Concavity in a coupling for Rydberg atoms with blockade on two triangles that share a side

The bonds ⟨ij⟩ are 1–2, 1–3, 2–3, 2–4, 3–4. Each atom is 0 or 1 (excited, at energy δ), and bonded atoms are never both excited. Each allowed flip has amplitude −g. Bound the lowest eigenvalue E(δ) over the whole range given, and at its midpoint the ground-state mean O of dH/dδ, which is the number of excited sites.
  (a) g = 2; −4 ≤ δ ≤ 2
  (b) g = 3; −2 ≤ δ ≤ 2
  (c) g = 1; −3 ≤ δ ≤ 1

Bounds are rounded outwards (lower ones down, upper ones up). Percentages come from the rounded numbers as printed.

(a) No off-diagonal element is positive, so by Perron–Frobenius some ground state is nonnegative and has every symmetry. Up to the site permutations (1 4) and (2 3), the amplitudes (with their weights) are ψ₁ on 0000 (1), ψ₂ on 1000 (2), ψ₃ on 0100 (2), ψ₄ on 1001 (1). The weight w counts the configurations that share an amplitude. H is symmetric for the squared norm Σ wψ², and ⟨H⟩ = Σ wψ(Hψ)/Σ wψ². On the amplitudes, H acts as
  (Hψ)₁ = −4ψ₂ − 4ψ₃
  (Hψ)₂ = −2ψ₁ + δψ₂ − 2ψ₄
  (Hψ)₃ = −2ψ₁ + δψ₃
  (Hψ)₄ = −4ψ₂ + 2δψ₄

For any positive ψ, the lowest level is a weighted average of the entry-by-entry ratios Hψ/ψ, as the overlap of ψ with that nonnegative ground state shows. So the least ratio is a lower bound (Barta). Barta's bound at the two ends:
  at δ = −4, ψ = (10, 20, 4, 47) gives Hψ = (−96, −194, −36, −456) and E ≥ −456/47 ≥ −9.71
  at δ = 2, ψ = (51, 24, 19, 13) gives Hψ = (−172, −80, −64, −44) and E ≥ −44/13 ≥ −3.39
A minimum of linear functions is concave, so in between E lies above the chord through these bounds: E ≥ −5.498 + 1.053δ, with its left end kept and its slope rounded down.

The trial state (13, 12, 6, 14) gives
  E ≤ [−936 − 1296 − 312 − 672 + (288 + 72 + 392)δ]/(169 + 288 + 72 + 196) = (−3216 + 752δ)/725,
so −6.551 ≤ E(−1) ≤ −5.47. The midpoint's ground state is a trial state at both ends, so E(midpoint ± s) ≤ E(midpoint) ± sO. Thus (−3.39 + 5.47)/3 ≤ O ≤ (−5.47 + 9.71)/3, or 0.693 ≤ O ≤ 1.414. Numerically (uncertified) E(−1) ≈ −5.474 and O ≈ 1.030, so the range is 70% of |O|.

(b) Now
  (Hψ)₁ = −6ψ₂ − 6ψ₃
  (Hψ)₂ = −3ψ₁ + δψ₂ − 3ψ₄
  (Hψ)₃ = −3ψ₁ + δψ₃
  (Hψ)₄ = −6ψ₂ + 2δψ₄

Barta's bound at the two ends:
  at δ = −2, ψ = (35, 35, 16, 44) gives Hψ = (−306, −307, −137, −386) and E ≥ −193/22 ≥ −8.78
  at δ = 2, ψ = (58, 31, 23, 20) gives Hψ = (−324, −172, −128, −106) and E ≥ −162/29 ≥ −5.59
The chord gives E ≥ −7.185 + 0.7975δ.

The trial state (14, 10, 6, 9) gives
  E ≤ [−1344 − 1380 − 504 − 540 + (200 + 72 + 162)δ]/(196 + 200 + 72 + 81) = (−3768 + 434δ)/549,
so −7.185 ≤ E(0) ≤ −6.86. The ends then give (−5.59 + 6.86)/2 ≤ O ≤ (−6.86 + 8.78)/2, or 0.635 ≤ O ≤ 0.960. Numerically E(0) ≈ −6.865 and O ≈ 0.776, so the range is 42% of |O|.

(c) Now
  (Hψ)₁ = −2ψ₂ − 2ψ₃
  (Hψ)₂ = −ψ₁ + δψ₂ − ψ₄
  (Hψ)₃ = −ψ₁ + δψ₃
  (Hψ)₄ = −2ψ₂ + 2δψ₄

Barta's bound at the two ends:
  at δ = −3, ψ = (6, 17, 2, 55) gives Hψ = (−38, −112, −12, −364) and E ≥ −364/55 ≥ −6.62
  at δ = 1, ψ = (51, 24, 19, 13) gives Hψ = (−86, −40, −32, −22) and E ≥ −22/13 ≥ −1.70
The chord gives E ≥ −2.93 + 1.23δ.

The trial state (5, 6, 2, 9) gives
  E ≤ [−80 − 168 − 20 − 108 + (72 + 8 + 162)δ]/(25 + 72 + 8 + 81) = (−376 + 242δ)/186,
so −4.160 ≤ E(−1) ≤ −3.32. The ends then give (−1.7 + 3.32)/2 ≤ O ≤ (−3.32 + 6.62)/2, or 0.810 ≤ O ≤ 1.650. Numerically E(−1) ≈ −3.323 and O ≈ 1.313, so the range is 64% of |O|.